Twelve pairs in 24 random-matrix levels, with constant pairing

A grain has 24 twofold levels at ε₁, …, ε₂₄ = 0, 0.6, 2.1, 2.8, 3.9, 4.5, 6, 6.6, 7.6, 8.1, 9.1, 10.4, 11.9, 13.6, 14.5, 14.9, 15.7, 17, 18.7, 18.8, 20.2, 21.6, 22.5, 23. With b_i† creating a pair in level i and n_i = b_i†b_i = 0 or 1, H = Σ 2ε_i n_i − Σ G_ij b_i†b_j, where G_ij = 0.5 for all i and j. Bound the lowest energy E of 24 electrons that are all paired (2,704,156 states).

Bounds are rounded outwards (lower ones down, upper ones up). Gaps come from the printed numbers.

The best single filling of twelve levels gives E ≤ 123.4 − 6 = 117.4. Second-order perturbation theory lowers that by 0.5²/3 + 0.5²/5.6 + 0.5²/6.4 + 0.5²/7.6 + … (144 terms) ≈ 1.792, to 115.608, which the bounds below show to be over E. ⟨H⟩ is linear in the positive matrix P_ij = ⟨b_i†b_j⟩ of trace 12, and a single pair's energies are ≥ −1.95, 0.68, 3.26, 5.08, …, so E ≥ 12·(−1.95) = −23.40. Yang's cap of 12·13/24 = 13/2 on P's eigenvalues gives E ≥ (13/2)·(−1.95) + (11/2)·0.68 ≥ −8.94.

Projected BCS gives E ≤ 112.235, a gain of 5.165 on the single filling, and gaps are shares of that. Minimizing ⟨H⟩ under more and more conditions that every state obeys (⪰ 0 marks a Gram matrix) gives lower bounds:
(1) P ⪰ 0, ⟨n_i⟩ ≤ 1 and Σ⟨n_i⟩ = 12 (300 moments, 0.1 s): E ≥ 26.487, gap 1660%. This optimum has |P(1,2)| = 1.00, above √((1 − ⟨n₁⟩)(1 − ⟨n₂⟩)) = √((1 − 1.00)(1 − 1.00)), which (2) forbids.
(2) Holes, ⟨b_i b_j†⟩ ⪰ 0 (300 moments, 0.1 s): E ≥ 105.529, gap 130%.
(3) Positive density matrices for all 276 sets of two levels (576 moments, 0.7 s): E ≥ 105.529, no gain to these digits.
(4) ⟨n_i n_j⟩ ⪰ 0 and Σ_j ⟨n_i n_j⟩ = 12⟨n_i⟩ (576 moments, 0.7 s): E ≥ 111.476, gap 15%. This optimum violates (5), with the eigenvalue −0.0096 at k = 12.
(5) The 48 matrices ⟨m b_i†b_j + (1 − m) b_j b_i†⟩ ⪰ 0, with m = n_k or 1 − n_k and i, j ≠ k (576 moments, 2 s): E ≥ 111.476, no gain to these digits.
At (5), dropping (2) gives 111.380, (3) gives 105.891 and (4) gives 109.037.

Some of the moments at some of these optima (uncertified), beside the trial states':
optimum | (1) | (2) | (4) | projected BCS
⟨n₁⟩ | 1.00 | 0.94 | 0.98 | 0.98
⟨n₉⟩ | 1.00 | 0.53 | 0.90 | 0.90
⟨n₁₀⟩ | 0.92 | 0.50 | 0.88 | 0.88
⟨n₁₁⟩ | 0.58 | 0.50 | 0.83 | 0.83
⟨n₁₂⟩ | 0.36 | 0.50 | 0.69 | 0.69
⟨n₁₃⟩ | 0.23 | 0.50 | 0.34 | 0.34
⟨n₁₄⟩ | 0.16 | 0.50 | 0.16 | 0.16
⟨n₁₅⟩ | 0.13 | 0.50 | 0.12 | 0.11
⟨n₁₆⟩ | 0.12 | 0.49 | 0.10 | 0.10
⟨n₂₄⟩ | 0.04 | 0.06 | 0.02 | 0.02
P(12,1) | 0.60 | 0.18 | 0.06 | 0.07
P(12,11) | 0.46 | 0.50 | 0.18 | 0.19
P(12,13) | 0.29 | 0.50 | 0.37 | 0.27
P(12,14) | 0.24 | 0.50 | 0.23 | 0.21
P(12,24) | 0.12 | 0.17 | 0.07 | 0.07
P's top eigenvalue | 12.00 | 6.53 | 2.45 | 2.37

So E is 111.476 to 112.235, with the lower bound from step (4), whose own certificate isn't printed. Other sectors are bounded by separate runs of step (5) and of the trial states. With levels 12 and 13 blocked by single electrons (energy 10.4 + 11.9) and eleven pairs in the rest, the total is 116.765 to 117.034. Breaking that pair changes the energy by 4.530 to 5.558, against 1.5 without interaction. With levels 11 and 13 blocked by single electrons (energy 9.1 + 11.9) and eleven pairs in the rest, the total is 117.806 to 118.146. Breaking that pair changes the energy by 5.571 to 6.670, against 2.8 without interaction.